A Delsarte–Yudin test of 2 mutually unbiased bases in dimension 17 as a ground state of 1/(r² + 2) on ℂP¹⁶

N = 34 pure states of a system with 17 levels act as classical particles. Unit vectors x and y have the distance r = √(1 − |⟨x,y⟩|²). The energy E sums 1/(r² + 2) over all 561 pairs, and E₀ is its minimum. The candidate is 2 of the 18 mutually unbiased bases that are known to exist here.

Bounds are rounded outwards (lower ones down, upper ones up). Unlike other decimals, differences from a bound (also as percentages) use its printed value.

A vector is orthogonal to the 16 others of its basis, and has squared overlap 1/17 with the 17 in other bases.

With t = |⟨x,y⟩|², a pair has f(t) = 1/(3 − t). The zonal polynomials of ℂP¹⁶ are P₁ = (17t − 1)/16, P₂ = (171t² − 36t + 1)/136, P₃ = (1330t³ − 570t² + 57t − 1)/816, … Decimals are calculated from unrounded values, and then rounded.
t | partners n | f | P₁ | P₂ | P₃
0 | 16 | 1/3 | −1/16 | 1/136 | −1/816
1/17 | 17 | 17/50 | 0 | −19/4913 | 200/250563
So E/N = ½ Σ n f = 1667/300. The candidate's structure factors S_k = 1 + Σ n P_k are S₁ = 0, S₂ = 304/289, S₃ = 14650/14739, so it's a 1-design. Any configuration's S_k are sums of squares, and for h = Σ c_k P_k,
2E/N = 34c₀ − h(1) + Σ n (f − h) + Σ_(k≥1) c_k S_k.
A bound needs h ≤ f and c₁, c₂, … ≥ 0.

Interpolating f at its own 0, 1/17, 1/17 gives Newton coefficients 1/3, 17/150, 289/7500, and h = 11479/33750 + (1332/11875) P₁ + (9826/320625) P₂. It proves E₀/N ≥ 5.54054, and misses the candidate by (c₂S₂)/2 ≈ 0.0161.

With S₁ = 0 the 33 partners have the mean t = 1/33, so Jensen's inequality suggests a tangent there. At t = 1/33, f = 33/98 and f′ = 1089/9604, so the tangent is h = 27753/81634 + (4356/40817) P₁. The slack f − h = (1089/9604)(t − 1/33)²/(3 − t) is nonnegative on [0, 1). Hence E₀/N ≥ (34c₀ − h(1))/2 = (34 × 27753/81634 − 2145/4802)/2, and
5.556122 ≤ E₀/N ≤ 5.556667.

These bounds differ by 0.000545, which is 0.98% of the 0.0554 saved over random positions. Of the slack, 51.0% comes from t = 0 and 49.0% from t = 1/17. The candidate is not a ground state: numerical descent reaches a verified E/N ≤ 5.556123, which is below the candidate's E/N by 0.000544, or over 99% of the gap. So 5.556122 ≤ E₀/N ≤ 5.556123.